Ground-state bootstrap of an anharmonic well in a magnetic field

A spinless particle of unit mass and charge moves in ℝ², with ħ = 1, in a uniform field B = 3 across the plane. H = ½(p − A)² + V, with A = ½B(−y, x) and
  V = 0.5(x² − 1)² + 2(y − x²)².
Bound the ground energy E₀ on both sides.

Bounds, including those on trial energies, are rounded outwards (lower ones down, upper ones up). Widths, growth factors and percentages come from the printed numbers, and keep two significant digits.

Expanded,
  H = 0.5p_x² + 0.5p_y² − 1.5xp_y + 1.5yp_x + 2.5x⁴ − 4x²y + 0.125x² + 3.125y² + 0.5.
Means are averaged over the symmetry x → −x with complex conjugation. The equations of motion are
  i[H, x] = p_x + 1.5y
  i[H, y] = p_y − 1.5x
  i[H, p_x] = 1.5p_y − 10x³ + 8xy − 0.25x
  i[H, p_y] = −1.5p_x + 4x² − 6.25y
and stationarity gives
  O = x: ⟨p_x⟩ + 1.5⟨y⟩ = 0
  O = p_y: −1.5⟨p_x⟩ + 4⟨x²⟩ − 6.25⟨y⟩ = 0
  O = xy: ⟨xp_y⟩ + ⟨yp_x⟩ − 1.5⟨x²⟩ + 1.5⟨y²⟩ = 0
  O = xp_x: ⟨p_x²⟩ + 1.5⟨xp_y⟩ + 1.5⟨yp_x⟩ − 10⟨x⁴⟩ + 8⟨x²y⟩ − 0.25⟨x²⟩ = 0
  O = yp_y: ⟨p_y²⟩ − 1.5⟨xp_y⟩ − 1.5⟨yp_x⟩ + 4⟨x²y⟩ − 6.25⟨y²⟩ = 0
No operator lowers the ground energy, so ⟨O†[H, O]⟩ ≥ 0:
  O = x − iy: −⟨xp_y⟩ + ⟨yp_x⟩ + 1.5⟨x²⟩ + 1.5⟨y²⟩ + 1 ≥ 0
  O = p_x + ip_y: −1.5⟨p_x²⟩ − 1.5⟨p_y²⟩ + 10⟨x³p_y⟩ + 4⟨x²p_x⟩ − 8⟨xyp_y⟩ + 0.25⟨xp_y⟩ − 6.25⟨yp_x⟩ + 15⟨x²⟩ − 4⟨y⟩ + 3.25 ≥ 0
  O = p_x − ip_y: 1.5⟨p_x²⟩ + 1.5⟨p_y²⟩ − 10⟨x³p_y⟩ − 4⟨x²p_x⟩ + 8⟨xyp_y⟩ − 0.25⟨xp_y⟩ + 6.25⟨yp_x⟩ + 15⟨x²⟩ − 4⟨y⟩ + 3.25 ≥ 0
  O = p_x − ix: −⟨p_x²⟩ + 1.5⟨xp_y⟩ − 1.5⟨yp_x⟩ − 10⟨x⁴⟩ + 8⟨x²y⟩ + 14.75⟨x²⟩ − 4⟨y⟩ + 0.625 ≥ 0
  O = p_y − iy: −⟨p_y²⟩ + 1.5⟨xp_y⟩ − 1.5⟨yp_x⟩ + 4⟨x²y⟩ − 6.25⟨y²⟩ + 3.625 ≥ 0
Products of x and p are Weyl-ordered.

The lowest Landau level and V ≥ 0 give E₀ ≥ 1.5. With mixed moments, H equals 1.8 + v†Gv, where the positive pivots of G's Gaussian elimination show that it is a sum of squares:
  v = (ip_y, p_x, y, x², ix, 1), G = [0.5, 0.396, 1.2, −0.605, −0.75, 0; 0.396, 0.5, 0.75, 0, −0.683, 0; 1.2, 0.75, 3.125, −2, −1.7, 0; −0.605, 0, −2, 2.5, 0.678, −0.523; −0.75, −0.683, −1.7, 0.678, 1.171, 0; 0, 0, 0, −0.523, 0, 0.583], pivots ≈ 0.50, 0.19, 0.030, 0.50, 0.0028, 0.029
So E₀ ≥ 1.8.

By themselves, squares O†O with O above weight 2 add nothing, since their leading terms can't cancel. They count in the rows that impose both ⟨O†O⟩ ≥ 0 and ⟨O†[H, O]⟩ ≥ 0. The weights are 1 for x and 2 for y and each momentum. The table has the least and greatest ⟨H⟩ that the constraints allow, for all O up to a weight, from exactly checked semidefinite duals. The width between them is relative to E₀ − min V ≈ 2.49.

constraints | free moments | lower | upper | width | seconds
squares only | 11 | 1.84 | none | — | 0.01
both, weight 2 | 5 | 1.84 | 3.22 | 0.55 | 0.03
both, weight 3 | 11 | 2.476 | 2.68 | 0.082 | 0.04
both, weight 4 | 19 | 2.48877 | 2.4910 | 9.0×10⁻⁴ | 0.1
both, weight 5 | 34 | 2.489067 | 2.489103 | 1.4×10⁻⁵ | 0.3
both, weight 6 | 46 | 2.48907860 | 2.48907871 | 4.4×10⁻⁸ | 1

A trial state with 46 oscillator states a mode gives E₀ ≤ 2.48907866. With constraints left out at weight 4, each bound's distance from the opposite end of the best interval, [2.48907860, 2.48907866], grows by the factor in brackets:

restriction | lower | upper
momenta appear in no product | 2.413 (×250) | 3.11 (×320)
no product of two momenta | 2.4862 (×9.3) | 2.517 (×15)
no O above weight 2 mixes variables | 2.459 (×97) | 2.71 (×110)
⟨O†[H, O]⟩ ≥ 0 only to weight 3, stationarity kept | 2.476 (×42) | 2.68 (×99)
⟨O†O⟩ only to weight 3 | 2.4811 (×26) | 2.4986 (×5.0)

With ⟨H⟩ at most the trial state's energy, the constraints bound other means, beside uncertified values.

mean of | certified at weight 4 | an optimum with squares only
L = xp_y − yp_x | [0.3155, 0.3183] | 2.63
x² + y² | [0.6544, 0.6565] | 2.28
y | [0.3196, 0.3214] | 1.04
x² − y² | [−0.0154, −0.0137] | −0.20
(x² + y²)² | [0.9758, 0.9823] | not fixed

The trial states (x + iy)ᵐ exp(−(x² + y²)/4v) have energies
  m = 0: 0.25/v + 0.5 + 3.25v + 7.5v² ≤ 2.700 at v = 0.2
  m = 1: 0.5/v − 1 + 6.5v + 22.5v² ≤ 3.677 at v = 0.18
At B = 0, weight 4 and a trial state put the ground energy in [1.92239, 1.92274], so the diamagnetic shift is in [0.566338, 0.566689]. Keeping the zero-field state adds B²⟨x² + y²⟩/8 ≈ 0.923, which is 63% above the shift's upper bound. In other fields, at weight 4:

B | E₀ | ⟨xp_y − yp_x⟩
1.5 | [2.0789, 2.0807] | [0.1698, 0.1722]
4.5 | [3.0478, 3.0497] | [0.472, 0.485]
6 | [3.6850, 3.6871] | [0.685, 0.715]